A trapped atom with Weyl spin–orbit coupling

A spin-½ particle in three continuum dimensions has H = ½p² + ½r² + 0.75σ·p + 0.1σ·L, with Pauli matrices σ and ħ = m = 1. Enclose E, the lowest level of total angular momentum J = 5/2.

Bounds, including intermediate ones, are rounded outwards (lower ones down, upper ones up). Relative gaps and percentages come from the printed numbers.

The oscillator states (n, ℓ) in this sector have ℓ = 2 or 3, and energy 2n + ℓ + 3/2. On them σ·L = 2 and −4. The term in σ·p joins (n, 2) to (n, 3), with the squared element 0.5625(n + 7/2), and (n, 3) to (n + 1, 2), with 0.5625(n + 1). The sector is a chain with energies aᵢ and bonds bᵢ from i to i + 1:
i | n, ℓ | aᵢ | bᵢ²
0 | 0, 2 | 3.7 | 63/32
1 | 0, 3 | 4.1 | 0.5625
2 | 1, 2 | 5.7 | 81/32
3 | 1, 3 | 6.1 | 1.125
4 | 2, 2 | 7.7 | 99/32
5 | 2, 3 | 8.1 | 1.6875
6 | 3, 2 | 9.7 | 3.65625
7 | 3, 3 | 10.1 | 2.25

Cutting the chain gives upper bounds. For lower bounds, Cauchy–Schwarz trades each bond b of the tail for shifts −w and −b²/w of its two sites. If the tail then stays above ε, there are at most as many levels below ε as negative pivots dᵢ = aᵢ − ε − bᵢ²/dᵢ₊₁.

Keep 3 sites, with w alternating between 0.74 and 0.29 from b₂ on. Site 3 becomes 6.1 − 0.29 − (81/32)/0.74 ≥ 2.389, and site 4 becomes 7.7 − 0.74 − 1.125/0.29 ≥ 3.080. Every two sites these rise by 1.2 and 0.060. At ε = 2.384:
  d₂ = 3.316 − 0.74 ≈ 2.576
  d₁ = 1.716 − 0.5625/2.576 ≈ 1.49764
  d₀ = 1.316 − (63/32)/1.49764 ≈ 0.0014
With no negative pivots, E ≥ 2.384. The plain cut at ε = 2.407 has
  d₂ = 3.293
  d₁ = 1.693 − 0.5625/3.293 ≈ 1.522183
  d₀ = 1.293 − (63/32)/1.522183 ≈ −0.00037
With one negative pivot, E ≤ 2.407.

Keep 6 sites, with w alternating between 0.29 and 0.5 from b₅ on. Site 6 becomes 9.7 − 0.5 − 1.6875/0.29 ≥ 3.381034, and site 7 becomes 10.1 − 0.29 − 3.65625/0.5 ≥ 2.497500. Every two sites these rise by 0.060 and 0.88. At ε = 2.385193:
  d₅ = 5.714807 − 0.29 ≈ 5.424807
  d₄ = 5.314807 − (99/32)/5.424807 ≈ 4.7445102
  d₃ = 3.714807 − 1.125/4.7445102 ≈ 3.47769085
  d₂ = 3.314807 − (81/32)/3.47769085 ≈ 2.58695334
  d₁ = 1.714807 − 0.5625/2.58695334 ≈ 1.49736976
  d₀ = 1.314807 − (63/32)/1.49736976 ≈ 0.0000015
With no negative pivots, E ≥ 2.385193. The plain cut at ε = 2.385206 has
  d₅ = 5.714794
  d₄ = 5.314794 − (99/32)/5.7148 ≈ 4.77344
  d₃ = 3.714794 − 1.125/4.77344 ≈ 3.479115
  d₂ = 3.314794 − (81/32)/3.479115 ≈ 2.587238
  d₁ = 1.714794 − 0.5625/2.587238 ≈ 1.4973807
  d₀ = 1.314794 − (63/32)/1.4973807 ≈ −0.0000019
With one negative pivot, E ≤ 2.385206.

In exact arithmetic, with gaps relative to the oscillator energy 1:
sites | first w | lower | upper | relative gap | seconds
1 | 1.4 | 2.2 | 3.8 | 1.6 | 0.03
2 | 0.29 | 2.35 | 2.49 | 0.14 | 0.04
3 | 0.74 | 2.384 | 2.407 | 0.023 | 0.03
4 | 0.29 | 2.3847 | 2.3870 | 0.0023 | 0.04
5 | 0.59 | 2.38518 | 2.38540 | 2.2e-4 | 0.04
6 | 0.29 | 2.385193 | 2.385206 | 1.3e-5 | 0.04
8 | 0.29 | 2.385195503 | 2.385195531 | 2.8e-8 | 0.04

The eigenstate's weights on sites 0 to 5 are about 0.5081, 0.4461, 0.0375, 0.0078, 3.9e-4 and 4.1e-5 (uncertified). Second-order perturbation theory from site 0 gives 3.7 − (63/32)/0.4 ≈ −1.222, which is below the best lower bound by 361% of 1.

The lowest level at four values of J:
J | without σ·p | lower | upper
1/2 | 1.5 | 0.81606 | 0.81607
3/2 | 2.6 | 1.58422 | 1.58423
5/2 | 3.7 | 2.38519 | 2.38520
7/2 | 4.8 | 3.20585 | 3.20586
Of these, J = 1/2 is the lowest.